A strict-correlation bound on the ground state of three electrons hopping on 7 sites of a honeycomb lattice

A finite lattice model has three spin-½ electrons, at most two per site. Along two unit vectors at 60°, the sites are A (1,0), B (2,0), C (2,1), D (1,2), E (1,3), F (2,3), G (0,4):

  A B
     C
    D
     E F
    G

The Coulomb pair energy 120/r is rounded to w = 120, 69, 60, 45, 40, 35, 33 at squared distances r² = 1, 3, 4, 7, 9, 12, 13. A pair on one site has w = 180. An attraction −w to each of A and C (−180 on the site itself) gives the rounded site energies v = A −249, B −240, C −249, D −180, E −109, F −93, G −78. With n_i counting the particles on site i, the Hamiltonian is Ĥ = T + Σ v_i n_i + W, where W is the total repulsion and T hops with amplitude −t = −5 along the bonds AB, BC, CD, DE, EF, EG. E₀ is its lowest eigenvalue.

Bounds are rounded outwards (lower ones down, upper ones up). Gaps come from the printed numbers.

The pair energies are
    A   B   C   D   E   F   G
A 180 120  69  60  40  33  33
B     180 120  69  45  40  35
C         180 120  69  60  45
D             180 120  69  69
E                 180 120 120
F                     180  69
G                         180

Upper bounds. Without hopping, a best configuration (list of occupied sites) is AAC, with repulsion 180 + 69 + 69 = 318 and site energy −747, so E₀ ≤ −429. A trial vector from diagonalizing 147 states of least |S_z| gives E₀ ≤ −442.26, with ⟨n⟩ = A 1.03, B 0.26, C 1.20, D 0.34, E 0.13, F 0.02, G 0.02. Gaps are relative to the 13.26 that hopping gains.

Lower bounds. For any potential u, Ĥ = (T + Σ (v_i + u_i) n_i) + (W − Σ u_i n_i). The first part describes free fermions, and is at least the sum of its lowest filled levels, which are rounded down here. The second is classical, and is at least its minimum over the 77 configurations.
1. Take u = 0. The filled levels sum to −2·253.02 − 249.18 = −755.22. The classical minimum is 135, at AFG. So E₀ ≥ −620.22 (gap 1342%).
2. Take u = −v, which leaves bare hopping. The filled levels sum to −2·9.66 − 7.08 = −26.40. The classical minimum is 318 − 747 = −429, at AAC (tied with ABC, ACC, ACD, ACE, ACF and ACG). So E₀ ≥ −455.40 (gap 99.10%).
3. Take the mean field of the trial occupations, Σ_{j≠i} w_ij ⟨n_j⟩ + 90⟨n_i⟩, rounded and shifted: u = (95, 183, 123, 134, 54, 20, 0). The filled levels sum to −2·154.26 − 126.67 = −435.19. The classical minimum is 318 − 500 = −182, at BBD. So E₀ ≥ −617.19 (gap 1319%).
4. Maximize over u, which is Kohn–Sham theory with the strictly correlated functional, and round: u = (162, 162, 163, 102, 31, 15, 0). The filled levels sum to −2·91.47 − 88.21 = −271.15. The classical minimum is 309 − 487 = −178, at ABC (tied with ACD, ACE, ACF and ACG). So E₀ ≥ −449.15 (gap 52%).

Before u is rounded, mixtures of the free ground states and of the classical minima share one density, A 1.00, B 0.41, C 1.00, D 0.32, E 0.18, F 0.04, G 0.04 (uncertified; rounding makes them total 2.99). The determinant of the filled levels is itself a trial state, with energy at most −418.2, which is worse than not hopping at all. The gap of 6.89 has two sources: the trial vector lies 3.78 above step 4's sum of levels and 3.11 above its classical minimum. Eight of the vector's likeliest configurations are
configuration | repulsion W | Σu | W − Σu above its minimum | probability
ACD | 69 + 60 + 120 = 249 | 427 | 0 | 0.275
ACC | 69 + 69 + 180 = 318 | 488 | 8 | 0.267
ABC | 120 + 69 + 120 = 309 | 487 | 0 | 0.195
ACE | 69 + 40 + 69 = 178 | 356 | 0 | 0.121
ABD | 120 + 60 + 69 = 249 | 426 | 1 | 0.057
AAC | 180 + 69 + 69 = 318 | 487 | 9 | 0.032
ACF | 69 + 33 + 60 = 162 | 340 | 0 | 0.021
ACG | 69 + 33 + 45 = 147 | 325 | 0 | 0.021

Changing the hopping, with u optimized anew and each gap relative to that hopping's gain:
t | E₀ ≥, with u = 0 | E₀ ≥, best u | E₀ ≤ | gap
2 | −613.8 | −437.05 | −433.94 | 63%
5 | −620.3 | −449.15 | −442.26 | 52%
8 | −628.5 | −461.57 | −451.26 | 46%
20 | −665.9 | −515.46 | −492.33 | 37%
80 | −898.3 | −796.36 | −761.82 | 10%
200 | −1481.1 | −1411.91 | −1362.57 | 5.3%